Density-matrix bounds for carbon suboxide (C₃O₂) as the C1–O1 bond stretches, (10e, 10o)

The model geometry is linear, with these bond lengths in Å: C1–O1, C3–O2 1.16; C1–C2, C2–C3 1.27. From there C1–O1 is set to r = 1, 1.16, 1.4, 1.7, 2, 2.3 and 2.9 Å, the pieces moving rigidly. At each point H is the Coulomb Hamiltonian of 10 electrons in the 10 natural orbitals of a ¹A₁ CASSCF/cc-pVDZ solution, with 12 inner orbitals (10 a₁, 1 b₁, 1 b₂) kept full. This finite model is defined by its integrals in double precision, and its lower bounds say nothing about the continuum.

Orbitals at 1.16 Å (C2v labels; main atomic weights):
1 (a₁): σ(C1–O1); O1 2p 64%, C1 2p 22%
2 (b₁), 3 (b₂): π(C–O); O1 2p 38%, O2 2p 30%, C1 2p 19%
4 (b₁), 5 (b₂): mixed π; O2 2p 47%, O1 2p 38%
6 (b₁), 7 (b₂): π*(C–O); C3 2p 32%, C1 2p 31%, O2 2p 14%, non-valence 10%
8 (b₁), 9 (b₂): π*(C–O, C–C); C2 2p 21%, C1 2p 20%, C3 2p 19%, non-valence 29%
10 (a₁): σ*(C1–O1); C1 2s 32%, O1 2p 21%, C1 2p 19%, non-valence 13%

E(r) is H's lowest singlet eigenvalue, in millihartree (mEh) from −263.296 hartree. The correlation energy will mean its depth below the restricted Hartree–Fock solution of H that is reached from Φ, the closed-shell determinant of these orbitals with most weight in that state. How do the lower bounds hold up along this path, and do MP2 or coupled cluster fall below them?

Energy bounds are rounded outwards (lower ones down, upper ones up), and MP2, CCSD and CCSD(T) energies towards E. The bounds' gaps, and the percentages that follow, come from the printed numbers.

⟨H⟩ is linear in the one- and two-electron density matrices (the moments), so its minimum under conditions that every state obeys is a lower bound, here certified in interval arithmetic. The minimizing moments are called the optimum. With annihilators a, occupations n = a†a and their total N, ⟨B†B⟩ ≥ 0 for any linear combination B of monomials aa (D), a†a† (Q) or a†a (G). For aaa (T1) or a†aa (T2), the three-electron terms cancel in ⟨B†B + BB†⟩ ≥ 0. The moments are spin-invariant, and obey the sum rules ⟨X(N − 10)⟩ = ⟨XS_z⟩ = 0 for X = 1 or a†a.

Full CI gives the trial state Ψ (¹A₁), which is numerically exact, so the gaps below are the lower bounds' own slack.
r | natural occupations | weight of Φ | correlation energy | E ≤
1 Å | 1.99 1.97 1.97 1.96 1.96 0.04 0.04 0.02 0.02 0.01 | 0.93 | 166 | −110.966
1.16 Å | 1.98 1.97 1.97 1.96 1.96 0.05 0.05 0.03 0.03 0.02 | 0.92 | 186 | −187.437
1.4 Å | 1.96 1.96 1.96 1.95 1.95 0.06 0.06 0.04 0.03 0.03 | 0.89 | 211 | −122.341
1.7 Å | 1.96 1.96 1.94 1.94 1.92 0.09 0.07 0.07 0.03 0.03 | 0.86 | 214 | 3.13
2 Å | 1.95 1.95 1.94 1.94 1.89 0.13 0.07 0.07 0.03 0.03 | 0.85 | 179 | 96.87
2.3 Å | 1.95 1.95 1.89 1.85 1.85 0.29 0.07 0.07 0.03 0.03 | 0.77 | 128 | 147.53
2.9 Å | 1.96 1.96 1.95 1.71 1.71 0.59 0.05 0.05 0.02 0.02 | 0.66 | 136 | 151.066

Lower bounds, with each gap as a share of the correlation energy:
r | DQ | DQG | DQG+T1 | DQG+T1+T2
1 Å | −2808 (1625%) | −117.64 (4.0%) | −115.01 (2.4%) | −111.688 (0.43%)
1.16 Å | −3150 (1593%) | −196.24 (4.7%) | −192.81 (2.9%) | −188.420 (0.53%)
1.4 Å | −3426 (1566%) | −135.11 (6.1%) | −130.13 (3.7%) | −123.877 (0.73%)
1.7 Å | −3444 (1611%) | −15.40 (8.7%) | −7.81 (5.1%) | 0.74 (1.1%)
2 Å | −3317 (1907%) | 73.3 (13%) | 83.87 (7.3%) | 94.48 (1.3%)
2.3 Å | −3318 (2707%) | 120.2 (21%) | 133.58 (11%) | 144.97 (2.0%)
2.9 Å | −3286 (2527%) | 144.52 (4.8%) | 147.88 (2.3%) | 150.366 (0.51%)
mean seconds | 0.3 | 0.4 | 1.1 | 9.6

Next is the DQG optimum, uncertified. An eigenvalue is the least value of a condition's mean square over B with coefficients of norm 1 (– if above −10⁻⁵). At 2.3 Å and 2.9 Å another singlet is so close that the optimum may resemble a mixture of states.
r | DQG gap | largest difference from Ψ's occupations | T1 eigenvalue | T2 eigenvalue | gap closed by T1
1 Å | 6.674 | 0.0056 | −0.0040 | −0.0074 | 39%
1.16 Å | 8.803 | 0.0081 | −0.0052 | −0.0091 | 39%
1.4 Å | 12.769 | 0.013 | −0.0085 | −0.012 | 39%
1.7 Å | 18.53 | 0.019 | −0.012 | −0.017 | 41%
2 Å | 23.57 | 0.050 | −0.016 | −0.031 | 45%
2.3 Å | 27.33 | 0.090 | −0.021 | −0.041 | 49%
2.9 Å | 6.546 | 0.017 | −0.011 | −0.019 | 51%

At 1.16 Å, Ψ has the leading weights |2222200000⟩ 0.915, |2221111000⟩ 0.0090, |2121210100⟩ 0.0073 (digits are occupations of that point's natural orbitals, in order). The DQG optimum violates T1, for example on orbitals 4 [mixed π], 6 [π*(C–O)] and 8 [π*(C–O, C–C)]. For B = a₈↑a₆↑a₄↑ (braces are anticommutators), {B†, B} = n₄↑n₆↑n₈↑ + (1−n₄↑)(1−n₆↑)(1−n₈↑) = 1 − n₄↑ − n₆↑ − n₈↑ + n₄↑n₆↑ + n₄↑n₈↑ + n₆↑n₈↑ has the mean 0.0006 in Ψ, but −0.0016 in that optimum. Alone, this inequality gives E ≥ −196.20, closing 0.5% of the gap.

That optimum also violates T2, for example on orbitals 3 [π(C–O)], 5 [mixed π], 7 [π*(C–O)] and 8, 9 [π*(C–O, C–C)]. Take B₁ = a†₈↑a₇↑a₅↑ and B₂ = a†₈↑a₉↑a₃↑.
rounded mean of | Ψ | DQG
{B₁†, B₁} = n₅↑n₇↑(1−n₈↑) + (1−n₅↑)(1−n₇↑)n₈↑ = n₈↑ + n₅↑n₇↑ − n₅↑n₈↑ − n₇↑n₈↑ | 0.0112 | 0.0117
{B₂†, B₂} = n₃↑(1−n₈↑)n₉↑ + (1−n₃↑)n₈↑(1−n₉↑) | 0.0079 | 0.0046
{B₁†, B₂} = [(1−n₈↑) + n₈↑]a†₅↑a†₇↑a₉↑a₃↑ = a†₅↑a†₇↑a₉↑a₃↑ | −0.0085 | −0.0079
In the last column the cross term's size exceeds the Cauchy–Schwarz limit √(0.0117×0.0046) = 0.0073. For B = 2B₁ + 3B₂, ⟨B†B + BB†⟩ = 4×0.0117 + 9×0.0046 − 12×0.0079 = −0.0066, against 0.0139 in Ψ. Alone, this 2×2 block gains next to nothing.

At 2.3 Å, where the DQG gap is largest in mEh, Ψ has the leading weights |2222200000⟩ 0.770, |2220220000⟩ 0.052, |2222020000⟩ 0.052. The DQG optimum violates T1, for example on orbitals 1 [π(C3–O2)], 7 [π*(C1–C2, C3–O2)] and 9 [π*(C–C, C–O)]. For B = a₉↑a₇↑a₁↑, {B†, B} = n₁↑n₇↑n₉↑ + (1−n₁↑)(1−n₇↑)(1−n₉↑) = 1 − n₁↑ − n₇↑ − n₉↑ + n₁↑n₇↑ + n₁↑n₉↑ + n₇↑n₉↑ has the mean 0.001 in Ψ, but −0.004 in that optimum. Alone, this inequality gives E ≥ 120.4, closing 0.7% of the gap.

That optimum also violates T2, for example on orbitals 3 [σ(C1–O1)], 5 [O1 2pπ], 6 [O1 2pσ] and 8 [π*(C1–C2, C3–O2)]. Take B₁ = a†₅↓a₈↑a₃↑ and B₂ = a†₃↓a₆↑a₃↑.
rounded mean of | Ψ | DQG
{B₁†, B₁} = n₃↑(1−n₅↓)n₈↑ + (1−n₃↑)n₅↓(1−n₈↑) = n₅↓ − n₃↑n₅↓ + n₃↑n₈↑ − n₅↓n₈↑ | 0.031 | 0.039
{B₂†, B₂} = n₃↑(1−n₃↓)n₆↑ + (1−n₃↑)n₃↓(1−n₆↑) | 0.005 | 0.001
{B₁†, B₂} = −[n₃↑ + (1−n₃↑)]a†₃↓a†₈↑a₆↑a₅↓ = −a†₃↓a†₈↑a₆↑a₅↓ | 0.002 | 0.017
In the last column the cross term's size exceeds the Cauchy–Schwarz limit √(0.039×0.001) = 0.006. For B = B₁ − 2B₂, ⟨B†B + BB†⟩ = 0.039 + 4×0.001 − 4×0.017 = −0.025, against 0.043 in Ψ. Alone, this 2×2 block gains next to nothing.

At 2.9 Å, Ψ has the leading weights |2222200000⟩ 0.659, |2220220000⟩ 0.136, |2222020000⟩ 0.136. The DQG optimum violates T1, for example on orbitals 1 [π(C3–O2)], 7 [π*(C3–O2)] and 9 [π*(C–C)]. For B = a₉↑a₇↑a₁↑, {B†, B} = n₁↑n₇↑n₉↑ + (1−n₁↑)(1−n₇↑)(1−n₉↑) = 1 − n₁↑ − n₇↑ − n₉↑ + n₁↑n₇↑ + n₁↑n₉↑ + n₇↑n₉↑ has the mean 0.0005 in Ψ, but −0.0015 in that optimum. Alone, this inequality, the better of two tried, gives E ≥ 144.57, closing 0.8% of the gap.

MP2, CCSD (iterated from the CISD amplitudes) and CCSD(T) are floating-point values for the same H, on the restricted Hartree–Fock solution that Φ relaxes to.
r | HOMO–LUMO gap (hartree) | MP2 | CCSD | CCSD(T)
1 Å | 0.92 | −100.8 | −109.09 | −110.17
1.16 Å | 0.86 | −180.5 | −184.6 | −186.26
1.4 Å | 0.73 | −118.8 | −117.1 | −120.68
1.7 Å | 0.65 | 29.3 | 10.9 | 4.28
2 Å | 0.66 | 146.4 | 105.0 | 98.20
2.3 Å | 0.63 | 193.8 | 149.6 | 147.94
2.9 Å | 0.61 | 204.8 | 152.75 | 151.68
All the values shown lie above the upper bounds, and so above E.

One point's lower bound and another's upper bound enclose E(2.9 Å) − E(1.16 Å), which the trial energies put at 338.503.
conditions | at least | at most | width over that
DQG | 144.52 − (−187.437) = 331.957 | 151.066 − (−196.24) = 347.306 | 4.5%
DQG+T1 | 147.88 − (−187.437) = 335.317 | 151.066 − (−192.81) = 343.876 | 2.5%
DQG+T1+T2 | 150.366 − (−187.437) = 337.803 | 151.066 − (−188.420) = 339.486 | 0.50%
DQG proves that 1.16 Å is the lowest of these points in this orbital space, whereas DQ cannot rule out 1 Å, 1.4 Å, 1.7 Å, 2 Å, 2.3 Å or 2.9 Å.